Ising chain, with J₁, J₃, J₄, K, L and h

An infinite chain has spins σ = ±1. The energy is the sum over i of w = J₁σᵢ₋₁σᵢ + J₃σᵢ₋₃σᵢ + J₄σᵢ₋₄σᵢ + Kσᵢ₋₂σᵢ₋₁σᵢ + Lσᵢ₋₃σᵢ₋₂σᵢ₋₁σᵢ − hσᵢ. Bound the least energy per site, E₀, over all sequences, for (J₁, J₃, J₄, K, L, h) = (−4, 2, 6, 2, 5, 2) and (3, 2, 2, 1, 1, 7).

A sequence is a walk v → v′ on 16 states, the last four symbols, and w(x) is the cost of appending x. For any function u, u(v′) − u(v) telescopes, so E₀ ≥ min [w + u(v′) − u(v)] over all steps. Any cycle's mean cost is an upper bound, and the best u reaches the minimum mean cycle.

For (−4, 2, 6, 2, 5, 2), no step is cheaper than appending − to ++−−, so E₀ ≥ −4 − 2 − 6 − 2 − 5 + 2 = −17. Let fₖ(v) = min [w + fₖ₋₁(v′)], with f₀ = 0, be the least cost of k steps from v.

v | w(+) | w(−) | f₁ | f₂ | f₃ | f₄ | f₅ | f₆ | f₇
++++ | 9 | −9 | −9 | −12 | −29 | −32 | −41 | −54 | −69
+++− | 3 | −3 | −3 | −20 | −23 | −32 | −45 | −60 | −63
++−+ | −5 | 5 | −5 | −10 | −13 | −22 | −27 | −42 | −49
++−− | 17 | −17 | −17 | −20 | −29 | −42 | −57 | −60 | −69
+−++ | −5 | 5 | −5 | −8 | −17 | −22 | −37 | −40 | −49
+−+− | 9 | −9 | −9 | −14 | −17 | −26 | −39 | −54 | −57
+−−+ | 1 | −1 | −1 | −16 | −21 | −28 | −33 | −48 | −51
+−−− | 3 | −3 | −3 | −12 | −25 | −40 | −43 | −52 | −57
−+++ | −3 | 3 | −3 | −12 | −17 | −32 | −35 | −44 | −57
−++− | −9 | 9 | −9 | −14 | −19 | −22 | −33 | −48 | −51
−+−+ | −17 | 17 | −17 | −22 | −25 | −34 | −39 | −54 | −57
−+−− | 5 | −5 | −5 | −8 | −17 | −30 | −45 | −48 | −57
−−++ | −17 | 17 | −17 | −20 | −29 | −34 | −49 | −52 | −61
−−+− | −3 | 3 | −3 | −20 | −25 | −28 | −37 | −42 | −57
−−−+ | −11 | 11 | −11 | −28 | −31 | −40 | −45 | −60 | −63
−−−− | −9 | 9 | −9 | −20 | −37 | −40 | −49 | −54 | −69

Cutting the walk into free pieces of k steps gives E₀ ≥ min fₖ/k = −17, −14, −37/3, −21/2, −57/5, −10, −69/7. Karp's algorithm finds the cycle (++++−−−−), which gives E₀ ≤ −9, leaving gaps of 36%, 23%, 15%, 6.8%, 11%, 4.5%, 3.9%. Gaps are relative to the full range of the energy per site, from the minimum to the maximum mean cycle, 22. Take u = min [fₖ + 9k] over k = 0 to 7. Then no excess Δ = w + u(v′) − u(v) + 9 is negative:

v | u | Δ(+) | Δ(−)
++++ | −6 | 18 | 0
+++− | −6 | 18 | 0
++−+ | 0 | 4 | 14
++−− | −12 | 38 | 0
+−++ | 0 | 4 | 14
+−+− | 0 | 10 | 0
+−−+ | 0 | 2 | 6
+−−− | −4 | 6 | 0
−+++ | 0 | 0 | 6
−++− | 0 | 0 | 6
−+−+ | −8 | 0 | 34
−+−− | 0 | 14 | 0
−−++ | −8 | 0 | 34
−−+− | −2 | 0 | 14
−−−+ | −10 | 0 | 28
−−−− | −10 | 0 | 18

Δ vanishes along −−−− → −−−+ → −−++ → −+++ → ++++ → +++− → ++−− → +−−− → −−−−, which repeats (++++−−−−), so E₀ = (J₁ − J₃ − 2J₄)/2 = −9. No other cycle ties. A cheapest fault, …(++++−−−−) +++−−−− (++++−−−−)…, pays 6 on −+++ → +++−. Now vary h ≥ 0 alone. As E₀ is concave, certificates at the crossings and limits (not shown) prove the whole table.

a ground state | E₀ | range
(++++−−−−) | −9 | 0 ≤ h ≤ 8
(++++−−−) | (−55 − h)/7 | 8 ≤ h ≤ 23/2
(++++−) | (−13 − 3h)/5 | 23/2 ≤ h ≤ 34
(+) | 11 − h | h ≥ 34

For (3, 2, 2, 1, 1, 7), no step is cheaper than appending + to −−+−, so E₀ ≥ −3 − 2 − 2 − 1 + 1 − 7 = −14.

v | w(+) | w(−) | f₁ | f₂ | f₃ | f₄ | f₅
++++ | 2 | −2 | −2 | −10 | −12 | −18 | −24
+++− | −8 | 8 | −8 | −10 | −16 | −22 | −26
++−+ | −2 | 2 | −2 | −8 | −14 | −18 | −22
++−− | −4 | 4 | −4 | −8 | −16 | −22 | −24
+−++ | −4 | 4 | −4 | −8 | −10 | −16 | −22
+−+− | −10 | 10 | −10 | −16 | −20 | −24 | −26
+−−+ | −4 | 4 | −4 | −12 | −16 | −20 | −24
+−−− | −10 | 10 | −10 | −18 | −26 | −28 | −32
−+++ | −2 | 2 | −2 | −6 | −12 | −14 | −20
−++− | −12 | 12 | −12 | −14 | −20 | −26 | −30
−+−+ | −6 | 6 | −6 | −10 | −14 | −16 | −22
−+−− | −8 | 8 | −8 | −12 | −20 | −24 | −28
−−++ | −8 | 8 | −8 | −10 | −14 | −20 | −22
−−+− | −14 | 14 | −14 | −20 | −24 | −28 | −30
−−−+ | −8 | 8 | −8 | −16 | −18 | −22 | −28
−−−− | −14 | 14 | −14 | −22 | −30 | −32 | −36

So E₀ ≥ min fₖ/k = −14, −11, −10, −8, −36/5. Karp's algorithm finds the cycle (++−+−), which gives E₀ ≤ −22/5, leaving gaps of 52%, 36%, 30%, 20%, 15%. Gaps are relative to the full range, 92/5. Take u = min [fₖ + (22/5)k] over k = 0 to 5. Then no excess Δ = w + u(v′) − u(v) + 22/5 is negative:

v | u | Δ(+) | Δ(−)
++++ | −2 | 32/5 | 0
+++− | −22/5 | 0 | 62/5
++−+ | −4/5 | 16/5 | 0
++−− | −22/5 | 8/5 | 0
+−++ | 0 | 2/5 | 0
+−+− | −36/5 | 0 | 74/5
+−−+ | −16/5 | 0 | 2/5
+−−− | −64/5 | 0 | 52/5
−+++ | 0 | 2/5 | 2
−++− | −42/5 | 0 | 102/5
−+−+ | −8/5 | 0 | 24/5
−+−− | −34/5 | 0 | 32/5
−−++ | −18/5 | 0 | 38/5
−−+− | −56/5 | 0 | 114/5
−−−+ | −36/5 | 0 | 42/5
−−−− | −84/5 | 0 | 92/5

Δ vanishes along +−+− → −+−+ → +−++ → −++− → ++−+ → +−+−, which repeats (++−+−), so E₀ = (J₃ + L − 3J₁ − 3J₄ − 3K − h)/5 = −22/5. No other cycle ties. A cheapest fault, …(++−+−) ++++−+− (++−+−)…, pays 2/5 on +−++ → −+++ and 2/5 on −+++ → ++++, or 4/5 in all. Now vary J₃ alone.

a ground state | E₀ | range
(++−) | (3J₃ − 16)/3 | J₃ ≤ 2/3
(++−+−) | (J₃ − 24)/5 | 2/3 ≤ J₃ ≤ 7/3
(++++−+−) | (−28 − J₃)/7 | 7/3 ≤ J₃ ≤ 7/2
(+++−+−) | (−10 − J₃)/3 | 7/2 ≤ J₃ ≤ 5
(+−) | −J₃ | J₃ ≥ 5